Barta's bound for the Heisenberg model on a polyhedron of 12 quadrilaterals

For 14 spins 1/2, H = Σ Sᵢ·Sⱼ over 24 bonds: the path 1–2–…–14, 1–4, 1–8, 2–7, 3–6, 4–13, 5–10, 5–14, 6–9, 8–13, 9–12, 11–14. Bound the lowest energy E with total Sᶻ = 0, and the step from E to the lowest energy with Sᶻ = 1.

Bounds are rounded outwards (lower ones down, upper ones up) unless marked “about”. Errors and the step's range come from the printed bounds.

Rotating the sublattice {1,3,5,7,9,11,13} by π about z (Marshall) makes every exchange element −1/2, so E ≥ min Hψ/ψ for any ψ > 0 on the 3432 configurations with 7 spins down. By Lieb–Mattis the ground state has spin (7 − 7)/2 = 0, so E is its energy. If a counts antiparallel bonds, ψ = 1 has Hψ/ψ = 6 − a. As a is at most 24 and averages 24×2×7×7/(14×13) = 168/13, −18 ≤ E ≤ −6.923.

Take ψ = tᵃ with t = 1.27. Exchanging an antiparallel bond's spins adds −½t^(the change in a) to the diagonal energy. The worst configuration at each a:
a | configurations | down spins of the worst | Hψ/ψ
24 | 2 | {1,3,5,7,9,11,13} | −6 − ½(6t⁻⁴ + 12t⁻⁵ + 6t⁻⁶) ≥ −9.685
20 | 12 | {2,4,6,8,10,11,12} | −4 − ½(t⁴ + 2t⁻¹ + 2t⁻³ + 7t⁻⁴ + 6t⁻⁵ + 2t⁻⁶) ≥ −9.069
19 | 36 | {2,4,5,6,8,11,12} | −3.5 − ½(2t + 2 + 2t⁻¹ + 2t⁻² + 4t⁻³ + 5t⁻⁴ + 2t⁻⁵) ≥ −9.418
18 | 44 | {1,3,4,5,7,9,11} | −3 − ½(t⁶ + 2t⁻¹ + 4t⁻² + 4t⁻³ + 4t⁻⁴ + 2t⁻⁵ + t⁻⁶) ≥ −9.293
17 | 84 | {3,4,5,7,8,9,11} | −2.5 − ½(2t² + 2t + 2 + 2t⁻¹ + 2t⁻² + 4t⁻³ + 3t⁻⁴) ≥ −9.344
16 | 240 | {1,3,5,6,8,11,12} | −2 − ½(2t + 6 + 6t⁻¹ + 2t⁻²) ≥ −9.253
15 | 388 | {1,4,5,6,8,11,12} | −1.5 − ½(t⁴ + 3t + 3 + 5t⁻¹ + 3t⁻²) ≥ −9.105
14 | 516 | {1,4,5,6,7,11,12} | −1 − ½(2t² + 8t + 4) ≥ −9.693
13 | 612 | {1,3,4,5,6,9,11} | −0.5 − ½(t⁶ + t⁵ + t² + 2t + 2 + 2t⁻¹ + 2t⁻² + t⁻³ + t⁻⁴) ≥ −9.171
12 | 608 | {1,4,5,7,8,10,11} | −½(2t³ + 6t² + 2t + 2) ≥ −9.158
11 | 408 | {1,2,4,5,7,10,11} | 0.5 − ½(t⁵ + t⁴ + t³ + 3t² + 4t + 1) ≥ −8.937
10 | 264 | {1,4,5,6,8,9,10} | 1 − ½(2t⁵ + 2t⁴ + 2t² + 4t) ≥ −9.059
9 | 168 | {1,3,4,5,6,9,10} | 1.5 − ½(t⁶ + 2t⁵ + t⁴ + t³ + 2t² + t + 1) ≥ −8.975
8 | 42 | {1…6,10} | 2 − ½(t⁶ + 2t⁵ + 3t² + 2t) ≥ −7.092
6 | 8 | {1…7} | 3 − ½(2t⁶ + 4t³) ≥ −5.293
So E ≥ −9.693. Raising t worsens the row a = 14, and lowering it a = 24. Numerically, those values of a hold 8.5% and 18% of the true state's weight.

For comparison, H is the sum of the stars of 3 and 4 bonds around {1,3,5,7,9,11,13}, with the minima −(3 + 2)/4 and −(4 + 2)/4, so E ≥ −4×1.25 − 3×1.5 = −9.5.

The eigenvector certifies −8.84860 ≤ E ≤ −8.84859. Barta's and Rayleigh's bounds, each optimized, with parameters counted after symmetry and errors relative to that upper end:
  tᵃ (1 parameter): −9.691 (9.5%) and −8.639 (2.4%)
  a factor per bond (3 parameters): −9.501 (7.4%) and −8.672 (2.0%)
  + pairs at distance 2 (8 parameters): −9.318 (5.3%) and −8.755 (1.1%)
  + all pairs (12 parameters): −9.247 (4.5%) and −8.777 (0.81%)
Rayleigh's best t is about 1.354, and at its unrounded value Barta's bound is about −12.1.

With 6 spins down, such functions give [−8.707, −8.256]. So by them alone the singlet–triplet gap lies between −8.707 + 8.777 = 0.07 and −8.256 + 9.247 = 0.991. That sector's eigenvector certifies [−8.28510, −8.28509], and the two eigenvectors narrow the difference to [0.56349, 0.56351].